Glauber dynamics of the Ising ferromagnet in a field on the triangular lattice with a site on every edge

Every site of the triangular lattice with a site on every edge (each corner site has 6 neighbours; each edge site has 2 neighbours) has a spin + or −. A configuration's weight has a factor 2 per bond with equal spins and 5 per +. At rate 1 each site is redrawn given the rest. Bound the generator's least nonzero decay rate Δ, for all large periodic systems whose sides are multiples of 6 cells.

All bounds and ranges are rounded outwards (lower limits down, upper ones up). The percentage width comes from the printed bounds.

Dobrushin's bound. A one-site difference between two coupled copies heals at rate 1. It spreads to a neighbour no faster than its influence, the total variation by which it changes that neighbour's law. So Δ ≥ 1 − Σ influence. Throughout, outside neighbours are treated as independent, even if shared or adjacent, which only adds cases. A site's law, as one neighbour (the partner) changes, with one row for each value of its odds:
other neighbours | odds +:− without the partner | P(+) if the partner is +, − | influence
corner site:
+++++ | 160:1 | 320/321, 80/81 | 80/8667
++++− | 40:1 | 80/81, 20/21 | 20/567
+++−− | 10:1 | 20/21, 5/6 | 5/42
++−−− | 5:2 | 5/6, 5/9 | 5/18
+−−−− | 5:8 | 5/9, 5/21 | 20/63
−−−−− | 5:32 | 5/21, 5/69 | 80/483
edge site:
+ | 10:1 | 20/21, 5/6 | 5/42
− | 5:2 | 5/6, 5/9 | 5/18
Here weighting corner and edge sites 5:3 multiplies each term by the neighbour's weight over the site's, and 1 − max((18/5)·5/18, (10/3)·20/63) is about −0.058, so it fails.

Pairs. Minus the generator is a sum H of projectors hₓ = 1 − (conditional average over site x), which commute unless adjacent, so H² ≥ H + Σ{h,h′} over bonds. Also {h,h′} ≥ −c(th + h′/t) for any t > 0, with c the two sites' maximal correlation given the rest. The largest distinct values:
their odds without each other | joint weights | c²
10:1, 5:2 | [[100,20], [5,4]] | 300²/(120·9·105·24) = 25/756
5:2, 5:2 | [[25,5], [5,4]] | 75²/(30·9·30·9) = 25/324
5:8, 10:1 | [[100,5], [80,16]] | 1200²/(105·96·180·21) = 50/1323
5:8, 5:2 | [[25,5], [20,16]] | 300²/(30·36·45·21) = 50/567
5:32, 10:1 | [[100,5], [320,64]] | 4800²/(105·384·420·69) = 0.0197
5:32, 5:2 | [[25,5], [80,64]] | 1200²/(30·144·105·69) = 0.0460
So c ≤ 0.297. Then weighting corner and edge sites 7:4 multiplies each term by the neighbour's weight over the site's, and 1 − max((24/7)·0.297, (7/2)·0.297) is about −0.040, so it fails.

The coefficient of h may depend on the other sites, which h leaves alone. An exact check shows {h,h′} + ah + a′h′ ≥ 0 with these a, listed by the site's odds without its partner, for partner +, −:
corner site: 160:1 → 0.1, −0.1; 40:1 → 0.15, −0.11; 10:1 → 0.21, −0.1; 5:2 → 0.31, 0; 5:8 → 0.32, 0.08; 5:32 → 0.22, 0.1
edge site: 10:1 → 0.3, 0.08; 5:2 → 0.52, 0.3
Over its bonds, a site's a add up, for example, to −0.1 + 5·0.15 = 0.65 amid +++++− (corner); −2·0.11 + 4·0.21 = 0.62 amid ++++−− (corner); −3·0.1 + 3·0.31 = 0.63 amid +++−−− (corner); 4·0 + 2·0.32 = 0.64 amid ++−−−− (corner); 2·0.3 = 0.6 amid ++ (edge); 0.08 + 0.52 = 0.6 amid +− (edge); 2·0.3 = 0.6 amid −− (edge). The largest possible sum is 0.65, so Δ ≥ 0.35.

Clusters. A semidefinite program shares the products in H² among the bonds and the connected sets of k sites, so that each set's Σb{h,h′} + Σah is ≥ 0 for every boundary. Then Δ ≥ 1 − Σa, summed over the sets that contain a site.
k | shapes | boundary cases | Δ ≥ (each a constant) | Δ ≥ (each a depends on the neighbours) | unknowns in the latter | seconds
2 | 1 | 12 | fails (≈ −0.029) | 0.403 | 16 | 0.03
3 | 2 | 48 | 0.121 | 0.527 | 54 | 0.1
4 | 2 | 88 | 0.154 | 0.591 | 84 | 1
5 | 4 | 259 | 0.170 | 0.673 | 158 | 22
Without the positive products of non-neighbours, k = 5 gives 0.449.

Upper bound. Δ ≤ ⟨H²⟩/⟨H⟩ for any test function. Take Σεₓuₓ, with u = 1, −1 on +, − and ε of one sign, of size 4:1 on corner and edge sites. With dₓ = hₓuₓ, the ratio is 1 + 2Σ_bonds Re(ε*ε′)⟨dd′⟩/Σ_sites |ε|²⟨d²⟩. Each average lies between its extremes over all boundary conditions of a surrounding patch:
patch | ⟨d²⟩ corner | ⟨d²⟩ edge | ⟨dd′⟩ | Δ ≤
8 sites (0.02 s) | 0.026 to 0.106 | 0.185 to 0.49 | −0.0265 to −0.0032 | 0.952
10 sites (0.02 s) | 0.0269 to 0.0975 | 0.185 to 0.321 | −0.0175 to −0.0032 | 0.940
14 sites (0.04 s) | 0.027 to 0.0776 | 0.186 to 0.2 | −0.0101 to −0.0032 | 0.917
20 sites (1 s) | 0.027 to 0.0396 | 0.186 to 0.196 | −0.00619 to −0.00326 | 0.872
Per cell, the last is 1 + (−48·0.00326)/(16·0.0396 + 3·0.196). So 0.673 ≤ Δ ≤ 0.872, a width of 23% of the upper bound.